A ground-state bootstrap for the chain of Heisenberg dimers with Ising links in a field

Each cell n ∈ ℤ has two spins ½, with Pauli matrices (Xₙ, Yₙ, Zₙ) and (X′ₙ, Y′ₙ, Z′ₙ), and

H = Σₙ [XₙX′ₙ + YₙY′ₙ + ZₙZ′ₙ + 0.25 X′ₙXₙ₊₁ − 0.5 (Zₙ + Z′ₙ)].

Without a trial state, bound ⟨X′ₙXₙ₊₁⟩ and the energy per cell, e, in every translation-invariant ground state.

Bounds are rounded outwards (lower ones down, upper ones up). Widths and percentages come from the printed bounds.

A ground state is stationary and no local operator A can lower its energy, so ⟨[H, A]⟩ = 0 and ⟨A†[H, A]⟩ ≥ 0. For example,

[H, Xₙ] = 2i(−0.5Yₙ + YₙZ′ₙ − ZₙY′ₙ),
[H, Zₙ] = 2i(−0.25X′ₙ₋₁Yₙ + XₙY′ₙ − YₙX′ₙ),
[H, X′ₙ] = 2i(−0.5Y′ₙ − YₙZ′ₙ + ZₙY′ₙ),
[H, Z′ₙ] = 2i(−XₙY′ₙ + YₙX′ₙ − 0.25Y′ₙXₙ₊₁).

A semidefinite program over locally translation-invariant density matrices on four spins (ordered 1, 1′, 2, …) gives only ⟨X′ₙXₙ₊₁⟩ ≥ −1. Each line adds one equation, or the real part of one inequality, rescaled and with its strings translated to the origin. It was picked for its gain and brevity, from up to 12 violated ones tried at that step. Its value at the previous optimum and the program's new bound follow.
- A = 2X′₁ + iY′₁ + iY₁Z′₁: ⟨22Z₁ + 14Z′₁ + 10X₁X′₁ − 22Y₁Y′₁ − 24Z₁Z′₁ − 3X′₁X₂ − X′₁Z₂X′₂⟩ ≥ 24 (was 3.00), and now ⟨X′ₙXₙ₊₁⟩ ≥ −0.858.
- A = X₁ + 2iY′₁ + 2X₁Z′₁: ⟨7Z₁ + 18X₁X′₁ − 12Y₁Y′₁ + 14Z₁Z′₁ + 4X′₁X₂ + 4X₁X₂ + X₁Z′₁X₂⟩ ≤ −16 (was 6.65), and now ⟨X′ₙXₙ₊₁⟩ ≥ −0.777.
- A = 2X₁ − iY₁Z′₁ + iZ₁Y′₁: ⟨5Z₁ + 5Z′₁ + 16X₁X′₁ − 16Y₁Y′₁ − 16Z₁Z′₁ − 2X′₁X₂ + X₁X₂ + X′₁X′₂⟩ ≥ 16 (was 8.22), and now ⟨X′ₙXₙ₊₁⟩ ≥ −0.471.
- A = 2Z₁ + X₁X′₁ + 2iY₁X′₁: ⟨9Z₁ + Z′₁ − 18X₁X′₁ − 14Y₁Y′₁ + 12Z₁Z′₁ − 4X′₁X₂ − 4X′₁X′₂ + X′₁Z₂X′₂⟩ ≥ 20 (was −0.18), and now ⟨X′ₙXₙ₊₁⟩ ≥ −0.316.

Starting afresh from ⟨X′ₙXₙ₊₁⟩ ≤ 1:
- A = 2Z′₁ − 2iY₁X′₁ + Y₁Y′₁: ⟨Z₁ + 9Z′₁ − 14X₁X′₁ − 18Y₁Y′₁ + 12Z₁Z′₁ − 5X′₁X₂ + 2X′₁X₂Z′₂ + X′₁Z₂X′₂⟩ ≥ 20 (was −5.00), and now ⟨X′ₙXₙ₊₁⟩ ≤ 0.473.
- A = Y′₁ − iX₁Z′₁ − Y₁Z′₁: ⟨10Z′₁ + 6X₁X′₁ − 6Y₁Y′₁ + 12Z₁Z′₁ + 4X′₁X₂ + 2X₁X₂ + 2Z₁X′₁X₂ − X′₁Z₂X′₂⟩ ≤ −4 (was 14.14), and now ⟨X′ₙXₙ₊₁⟩ ≤ 0.309.
- A = X₁X′₁ + Y₁Y′₁ + 2Z₁Z′₁: ⟨5X′₁X₂ − 2X₁X₂ − 2X′₁X′₂⟩ ≤ 0 (was 2.79), and now ⟨X′ₙXₙ₊₁⟩ ≤ 0.087.
- A = Y′₁ − iX₁Z′₁: ⟨Z₁ + Z′₁ − 4X₁X′₁ + 4Y₁Y′₁ − 4Z₁Z′₁ − X′₁X₂ − X₁X₂⟩ ≥ 4 (was 2.32), and now ⟨X′ₙXₙ₊₁⟩ ≤ 0.008.

Starting afresh from e ≤ 2.019:
- A = 2X′₁Y₂ + iY′₁Y₂: ⟨13Z₁ + 5Z′₁ − 12X₁X′₁ − 8Y₁Y′₁ − 20Z₁Z′₁ − 2X′₁X₂ − 4Z′₁Z₂ + 8Z′₁X₂X′₂ + 8Z′₁Z₂Z′₂⟩ ≥ 4 (was −49.77), and now e ≤ 0.955.
- A = 2Z′₁ + X₁X′₁ + 2iX₁Y′₁: ⟨Z₁ + 9Z′₁ − 18X₁X′₁ − 14Y₁Y′₁ + 12Z₁Z′₁ − 4X′₁X₂ − 4X₁X₂ + X₁Z′₁X₂⟩ ≥ 20 (was −44.42), and now e ≤ −0.010.
- A = X₁ + iY′₁ − Z₁X′₁: ⟨2Z₁ + 4Z′₁ + 8X₁X′₁ − 4Y₁Y′₁ + 12Z₁Z′₁ + 2X′₁X₂ + X₁Z′₁X₂ + X′₁Z₂X′₂⟩ ≤ −8 (was 19.76), and now e ≤ −1.328.

The state may be averaged over complex conjugation and over the Pauli strings that commute with H, which settles many equations. With the remaining ones that fit the window (for single strings A within it), and the inequalities of all A on k adjacent spins, the bounds are as follows. Widths are those of e, relative to the estimate |e| ≈ 3.00808 from the trial state below.

spins | k | equations | ⟨X′ₙXₙ₊₁⟩ | e | width / |e| | time
3 | 1 | 1 | −0.982 to 0.965 | −3.017 to −0.249 | 92% | 0.06 s
4 | 2 | 12 | −0.129 to 0.001 | −3.017 to −2.999 | 0.60% | 0.2 s
5 | 3 | 32 | −0.0711 to −0.058 | −3.00862 to −3.0075 | 0.037% | 1 s
6 | 3 | 240 | −0.0711 to −0.058 | −3.00862 to −3.0075 | 0.037% | 11 s

A matrix-product state of bond dimension 8 has ⟨X′ₙXₙ₊₁⟩ = −0.0647 and proves e ≤ −3.00808. On five spins:

conditions | ⟨X′ₙXₙ₊₁⟩
equations only | −0.639 to 0.679
equations, k = 1 | −0.628 to 0.479
equations, k = 2 | −0.0711 to −0.058
equations, k = 3 | −0.0711 to −0.058
e ≤ −3.00808 only | −0.090 to −0.053
equations, k = 3, e ≤ −3.00808 | −0.0711 to −0.0644

The interval from commutators, of width 0.0131, is 2.8 times narrower than the one from the trial energy, of width 0.037. On five spins positivity alone gives e ≥ −3.00862, and commutators add nothing to these digits. Without a trial state, the best bounds are −0.0711 ≤ ⟨X′ₙXₙ₊₁⟩ ≤ −0.058 and −3.00862 ≤ e ≤ −3.0075. They come from the first table's row for six spins. The programs' certificates are not printed.